Lower bounds from spin-reflection positivity for an acyclic C₁₁H₁₃ radical in the Pariser–Parr–Pople model

The molecule is C₁₁H₁₃, with the SMILES [CH2]C=CC(C=C)=CC=CC=C. Its 11 carbons, numbered in that order, have one π orbital each, and the 10 bonds are 1–2–3–4–5–6, 7–8–9–10–11 and 4–7. The Hamiltonian is H = −t Σ hᵢⱼ + U Σ nᵢ↑nᵢ↓ + Σ Vᵢⱼ(nᵢ − 1)(nⱼ − 1), where hᵢⱼ = Σσ (c†ᵢσ cⱼσ + h.c.) hops along a bond. Here t = 2.4 eV and U = 11.26 eV. The geometry is idealized as flat, with bonds of 1.4 Å and 120° angles; 1–2–3–4, 2–3–4–5, 7–4–5–6, 3–4–7–8, 4–7–8–9, 7–8–9–10 and 8–9–10–11 are trans. The last sum has each pair of atoms once. At r Å apart, Vᵢⱼ is Ohno's form U/√(1 + (Ur/14.4)²) rounded to 0.01 eV, which at the shortest distances gives 7.59 eV at 1.40 Å, 5.25 eV at 2.425 Å and 4.68 eV at 2.80 Å.

E(M) is the lowest energy of this finite lattice model with 11 π electrons and Sᶻ = M, that is, with total spin at least M. We certify these energies and the spin gap.

Bounds are rounded outwards (lower ones down, upper ones up), unless marked ≈. Differences and percentages come from the printed numbers.

Atoms 1, 3, 5, 7, 9 and 11 form one sublattice, against five in the other, and we start from half the difference, M = 1/2. Exchange particles and holes for the down spins, with a sign on one sublattice. A state becomes a 462×462 matrix W, indexed by the occupations a of six up electrons and b of six down holes. H acts as L(W) = TW + WT + D∘W, where T is the spinless hopping, ∘ multiplies entries, and D(a, b) = ½Σᵢⱼ Vᵢⱼ(aᵢ − bᵢ)(aⱼ − bⱼ) with Vᵢᵢ = 11.26 eV. Moving one electron from atom 1 to 2 costs D = 11.26 − 7.59 = 3.67 eV. The matrix V has no eigenvalue below 1.86 eV, so the cross term −a·Vb is minus a Gram matrix.

Replacing a Hermitian W by |W| can't raise that term and changes no other, so some lowest state has W₀ ⪰ 0 (Lieb). If W ≻ 0 and L(W) ⪰ eW, then E(1/2) tr(W₀W) = tr(W₀L(W)) ≥ e tr(W₀W). This matrix form of Barta's bound needs only 462×462 factorizations for 213,444 amplitudes. The Hückel levels are ±4.9675, ±4.0054, ±3.1122, ±2.4000, ±1.1981 and 0 eV. W = 1 has L(W) = 2T, so the lowest six give e ≈ 2×(−15.6832) = −31.3664 eV. The best determinant found gives −20.52740 eV and a converged Lanczos vector −21.99019 eV. Errors below are measured from the latter, as shares of the correlation energy between the two, 1.46279 eV.

The matrix exp(−βT) is a projected spin-density-wave state, and multiplying its entries by exp(−gD), a Jastrow factor, keeps it positive (β and g are in 1/eV). With tr W² = 1 and δ = 10⁻⁷ added to the diagonal, the largest e and the Rayleigh quotient bracket E(1/2) (a dash is below −100):

β | g = 0 | g = 0.02 | g = 0.05 | g = 0.07 | g = 0.1
0.3 | [−27.8, −19.6] | [−24.1, −19.4] | [−23.9, −18.7] | [−24.2, −18.2] | [−24.7, −17.4]
0.5 | [–, −20.8] | [−65, −21.08] | [−25.5, −21.15] | [−22.94, −21.02] | [−23.4, −20.6]
0.7 | [–, −20.6] | [–, −21.14] | [−40, −21.55] | [−25.3, −21.63] | [−23.2, −21.51]
1.5 | [–, −19.9] | [–, −20.6] | [−70, −21.34] | [−51, −21.63] | [−38, −21.79]
3 | [–, −19.6] | [–, −20.3] | [−91, −21.15] | [−72, −21.47] | [−73, −21.69]
10 | [–, −19.5] | [–, −20.3] | [–, −21.11] | [–, −21.44] | [–, −21.66]

The best lower bound here, at β = 0.5 and g = 0.07, errs by 65%, and the best upper bound, at β = 1.5 and g = 0.1, by 14%. The latter state's own lower bound is worse than that of W = 1. Lanczos vectors grown from W = 1 needn't be positive, so δ is tuned for their lower bounds.

steps | least eigenvalue of W | δ | E(1/2) ≥ | error | E(1/2) ≤ | error
4 | −0.04 | 0.1 | −26.14 | 284% | −17.764 | 289%
8 | −0.01 | 0.1 | −23.45 | 100% | −21.545 | 30%
12 | −0.007 | 0.1 | −25.21 | 220% | −21.933 | 3.9%
16 | −0.001 | 0.01 | −24.19 | 150% | −21.9835 | 0.46%
24 | −9×10⁻⁵ | 0.001 | −22.18 | 13% | −21.99012 | 0.0048%
32 | −2×10⁻⁵ | 10⁻⁴ | −22.040 | 3.4% | −21.99018 | 0.00068%

After 105 Lanczos steps, W's eigenvalues begin 0.895, 0.240, 0.185, 0.167 and 0.143, and seven of the 462 are below 10⁻⁷. With δ = 10⁻⁷ it proves −21.99022 ≤ E(1/2) ≤ −21.99019 eV, in 3.0 s. Other sectors go the same way.

M | size of W | free electrons | E(M) ≥ | E(M) ≤ | E(M) − E(M − 1)
1/2 | 462 | −31.3664 | −21.9903 | −21.9901 | –
3/2 | 330 | −28.9702 | −20.1697 | −20.1696 | [1.8204, 1.8207]
5/2 | 165 | −24.1702 | −16.6752 | −16.6751 | [3.4944, 3.4946]
7/2 | 55 | −17.9458 | −12.2599 | −12.2598 | [4.4152, 4.4154]
9/2 | 11 | −9.9350 | −6.7516 | −6.7515 | [5.5082, 5.5084]
11/2 | 1 | 0.0000 | 0.0000 | 0.0000 | [6.7515, 6.7516]

So the ground state is a doublet, and the lowest state of higher spin is 1.8204 to 1.8207 eV above it, against 2.3962 eV for free electrons.